Torsional levels of isopropyl formate

Let φ be the H–C–O–C dihedral angle of isopropyl formate (SMILES CC(C)OC=O), with the dihedral O–C–O–C near 0°. In cm⁻¹, on 2π-periodic functions,

H = −(d/dφ)F(d/dφ) + V, F = 0.652 − 0.055 cos 2φ + 0.024 cos 3φ,
V = 1166 − 902 cos φ − 645 cos 2φ + 579 cos 3φ + 24 cos 4φ + 38 cos 5φ.

V was fitted to MP2/def2-TZVP energies along a relaxed scan (rms error 5 cm⁻¹), and F to the inverse reduced moment of inertia; the rounded numbers define H. Let E₀ < E₁ < … be the levels whose states are even in φ. Bound the ground level E₀ and the spacings above it, and find what they prove about the shape of isopropyl formate. All claims are about this model, not about experiment.

Bounds, including derived ones, the tabulated min U and any figure marked "at least" or "at most", are rounded outwards (lower ones down, upper ones up). Percentages come from the printed numbers.

Between 0° and 180°, V peaks at 0° (260.0) and 118° (2492.7). The well at 35° has V = 0.342 and V″ = 4279.20, so its harmonic quantum is √(2·0.627191·4279.20) = 73.265 and its harmonic ground level 36.975. The well at 180° has V = 830.000 and V″ = 7455.00, so its harmonic quantum is √(2·0.573000·7455.00) = 92.431 and its harmonic ground level 876.216.

For any S(φ), Barta's inequality with exp S gives E₀ ≥ min U, where U = V − (FS′)′ − FS′². A cosine series S makes U a polynomial in cos φ, whose minimum is checked by Sturm's theorem.

S = 42.7 cos φ − 12.7 cos 2φ gives U ≈ 323.2 − 150.7 cos φ − 12.7 cos 2φ − 191.1 cos 3φ + 227.1 cos 4φ + 77.2 cos 5φ − 21.9 cos 6φ + 3.9 cos 7φ, with the minima 11.2 at 35° and 25.2 at 124°.

S = 3.12 cos φ + 14 cos 2φ − 9.5 cos 3φ gives a U with the minima 27.39 at 34°, 29.82 at 61° and 32.97 at 150°.

S = −12.015 cos φ + 0.306 cos 2φ + 8.354 cos 3φ − 6.88 cos 4φ gives a U with the minima 34.30 at 30°, 34.32 at 41°, 253 at 102° and 34.45 at 160°.

cosines in S | best min U found | distance to the upper bound 36.261256, relative to the zero-point energy 35.9 | time
1 | 0.3 | 100% | 60 ms
2 | 11.2 | 70% | 90 ms
3 | 27.3 | 25% | 100 ms
4 | 34.3 | 5.5% | 200 ms
6 | 35.2 | 3.0% | 300 ms
8 | 36.00 | 0.73% | 400 ms
12 | 36.205 | 0.16% | 900 ms

Excited levels need another argument. Keep cos mφ for m ≤ M. Within the omitted waves H ≥ 0.573m², and only the first 5 of them couple back, so a finite matrix bounds every level from below. That floor passes E₁₃ only from m ≈ √(876.0/0.573) = 39.1. The upper ends are Ritz values, and the results after this table use M = 70. Rows that would repeat the one above are left out.

M | E₀ | E₁₃ | time
20 | [−115, 37] | [417, 1695] | 20 ms
30 | [36.26102, 36.26130] | [678, 1058] | 30 ms
40 | [36.261255, 36.261256] | [846, 880] | 40 ms
50 | [36.261255, 36.261256] | [876.018300, 876.018301] | 50 ms

In this table Barta's bound with 4 cosines is passed at M = 30. The lowest harmonic level, 36.975, is too high by at least 0.71.

With E₁ in [105.7796, 105.7797], the spacing E₁ − E₀ is 69.518 to 69.519. The same truncation works in the other sector, where the bounds are subtracted before rounding. Among sin mφ, the lowest level is 4.4501×10⁻⁵ to 4.4520×10⁻⁵ above E₀. E₀ is about 223.7 below the lowest peak, at 0°.

Which levels belong to the well at 180°? A Ritz vector's residual, over the certified distance to the neighbouring levels, bounds the error in any probability (Davis–Kahan), here by 2×10⁻⁵. The weights from 118° to 180°, with its symmetric images, are:

level | energy | weight
E₀ | [36.261255, 36.261256] | ≤ 0.001
E₁ | [105.7796, 105.7797] | ≤ 0.001
E₂ | [170.5528, 170.5529] | ≤ 0.001
E₁₀ | [697.3072, 697.3073] | ≤ 0.001
E₁₁ | [784.9783, 784.9784] | ≤ 0.001
E₁₂ | [875.0155, 875.0156] | ≤ 0.001
E₁₃ | [876.018300, 876.018301] | ≥ 0.999

The omitted levels, E₃ to E₉, have weights of at most 0.001. So E₁₃ is the first of these levels to lie mostly in that range, and it is below the well's rim, 2492.7. That conformer of isopropyl formate is 839.75 to 839.76 cm⁻¹ above the ground level. Against the well at 35°, the minima alone would say 829.66, and the harmonic levels 839.24.

Gaps and ratios use the printed bounds unless stated. Intermediate decimals and uncertified values are each rounded from full precision, but the harmonic levels and the differences between wells use the printed ones.